Handy–Bessis bounds for a linear rotor in the potential 10 cos θ − 3 cos²θ, with M = 1

A linear rigid rotor at an angle θ to a field has H = J² + V, with V = 10 cos θ − 3 cos²θ, in units of its rotational constant. Its angular momentum about the field is M = 1, and J is not truncated. Bound the lowest level of this sector, E₀.

Bounds, including derived ones, are rounded outwards (lower ones down, upper ones up). Widths come from the printed numbers.

Let z = cos θ, with a prime for d/dz. The lowest state has no node, so μₜ = ∫zᵗ Gψ dz, with G = (1 − z²)^(1/2), are the moments of a positive measure. For a test function Gh, (H − E)Gh = GR with
  R = (z² − 1)h″ + 4zh′ + (−3z² + 10z + 2 − E)h.
At E = E₀, ∫GRψ dz = 0. Taking h = zᵗ gives
  −3μₜ₊₂ + 10μₜ₊₁ + [(t + 1)(t + 2) − E]μₜ − t(t − 1)μₜ₋₂ = 0
With μ₀ = 1, in terms of E and μ₁,
  μ₂ = (2 − E + 10μ₁)/3
  μ₃ = (20 − 10E + 118μ₁ − 3Eμ₁)/9
  μ₄ = (254 − 142E + 3E² + 1540μ₁ − 60Eμ₁)/27
  μ₅ = (3740 − 2080E + 60E² + 22318μ₁ − 1134Eμ₁ + 9E²μ₁)/81
  μ₆ = (59612 − 34018E + 1296E² − 9E³ + 358540μ₁ − 21360Eμ₁ + 270E²μ₁)/243

Their Hankel matrix must be positive, also when weighted by 1 − z². For instance,
  μ₂ − μ₁² = (2 − E + 10μ₁ − 3μ₁²)/3 ≥ 0
  μ₂μ₄ − μ₃² = (36 − 46E + 16E² − E³ + 300μ₁ − 200Eμ₁ + 10E²μ₁ + 492μ₁² + 36Eμ₁² − 3E²μ₁²)/27 ≥ 0
Where that fails, some h has R > 0, which the integral above forbids at E₀. At E = −5,
  h = z² + 0.32
  h′ = 2z
  h″ = 2
  R = −3z⁴ + 10z³ + 16.04z² + 3.2z + 0.24
R is positive for −1 < z < 1, with minimum 0.068 at z ≈ −0.112. As h > 0 too, the local energy E + R/h exceeds E, and E₀ > −5 (Barta).
At E = −2.768,
  h = z⁶ − 2z⁵ + 5z⁴ − 10.3z³ + 15.24z² − 14.32z + 6.4
  h′ = 6z⁵ − 10z⁴ + 20z³ − 30.9z² + 30.48z − 14.32
  h″ = 30z⁴ − 40z³ + 60z² − 61.8z + 30.48
  R = −3z⁸ + 16z⁷ + 23.768z⁶ − 8.636z⁵ − 14.88z⁴ + 0.8496z³ + 2.66432z² + 0.24224z + 0.0352
R is positive for −1 < z < 1, with minimum 0.019 at z ≈ −0.604. Also h > 0, so E₀ > −2.768.
At E = 0,
  h = −z² + 2z − 0.6
  h′ = −2z + 2
  h″ = −2
  R = 3z⁴ − 16z³ + 9.8z² + 6z + 0.8
R is positive for −1 < z < 1, with minimum 0.12 at z ≈ −0.202. Here h changes sign at z ≈ 0.368. Kept only where h < 0, so that hR < 0, the test function is a trial state of energy below E, so E₀ < 0.
At E = −2.56,
  h = −z⁴ + 2z³ − 2z² + 2.4z − 0.86
  h′ = −4z³ + 6z² − 4z + 2.4
  h″ = −12z² + 12z − 4
  R = 3z⁶ − 16z⁵ − 6.56z⁴ + 17.92z³ + 9.46z² − 0.056z + 0.0784
R is positive for −1 < z < 1, with minimum 0.073 at z ≈ −0.695. Here h changes sign at z ≈ 0.480, so E₀ < −2.56.
The table has the best bounds found as more moments are used, each with an exactly checked h. Diagonalization guides the search for E. The interval's width is relative to the first excitation energy in this sector, E₁ − E₀ ≈ 7.81.

moments up to | matrix size | E₀ | width | seconds
z² | 2 | [−11.1, 9.1] | 2.6 | 0.03
z⁴ | 3 | [−4.9, −0.4] | 0.58 | 0.03
z⁶ | 4 | [−2.93, −2.61] | 0.041 | 0.04
z⁸ | 5 | [−2.7659, −2.7572] | 0.0011 | 0.04
z¹⁰ | 6 | [−2.76148, −2.76133] | 1.9×10⁻⁵ | 0.05
z¹² | 7 | [−2.7614067, −2.7614052] | 1.9×10⁻⁷ | 0.06

With moments up to z⁶: without the matrix weighted by 1 − z², only E₀ ≤ 5.4 is found.

Perturbation theory about the free rotor multiplies its lowest state by 1 + h₁ + h₂ + …, with
  h₁ = −2.5z + 0.3z²
  h₂ = (−10500z + 52932z² − 12250z³ + 675z⁴)/21000
Its partial sums, of the terms as rounded, compare with the best bounds on E₀ as follows.

order | energy term | sum | (sum − nearer bound)/(E₁ − E₀)
0 and 1 | 1.4 | 1.400 | 0.53
2 | −4411/875 ≈ −5.041 | −3.641 | −0.11
3 | ≈ −1.546 | −5.187 | −0.31
4 | ≈ 3.055 | −2.132 | 0.081
5 | ≈ 3.297 | 1.165 | 0.50
6 | ≈ −3.712 | −2.547 | 0.027

Let E* be the lowest level for M = 2. With test functions (1 − z²) h,
  R = (z² − 1)h″ + 6zh′ + (−3z² + 10z + 6 − E)h
  −3μₜ₊₂ + 10μₜ₊₁ + [(t + 2)(t + 3) − E]μₜ − t(t − 1)μₜ₋₂ = 0
  μ₂ = (6 − E + 10μ₁)/3
  μ₃ = (60 − 10E + 136μ₁ − 3Eμ₁)/9
  μ₄ = (942 − 178E + 3E² + 1960μ₁ − 60Eμ₁)/27
At E = 3,
  h = z⁴ − z³ + 2.2z² − 2.5z + 1.6
  h′ = 4z³ − 3z² + 4.4z − 2.5
  h″ = 12z² − 6z + 4.4
  R = −3z⁶ + 13z⁵ + 22.4z⁴ + 2.5z³ − 4.4z² − 0.5z + 0.4
R is positive for −1 < z < 1, with minimum 0.13 at z ≈ 0.282. Also h > 0, so E* > 3.
At E = 3.27,
  h = −z⁴ + 3z³ − 5z² + 6z − 3.54
  h′ = −4z³ + 9z² − 10z + 6
  h″ = −12z² + 18z − 10
  R = 3z⁶ − 19z⁵ + 6.27z⁴ + 12.19z³ − 1.03z² − 1.02z + 0.3358
R is positive for −1 < z < 1, with minimum 0.093 at z ≈ −0.484. Here h < 0, so the local energy E + R/h is below E, and E* < 3.27.
Moments up to z¹² put E* in [3.16401613, 3.16401650], and E* − E₀ in [5.92542133, 5.92542320].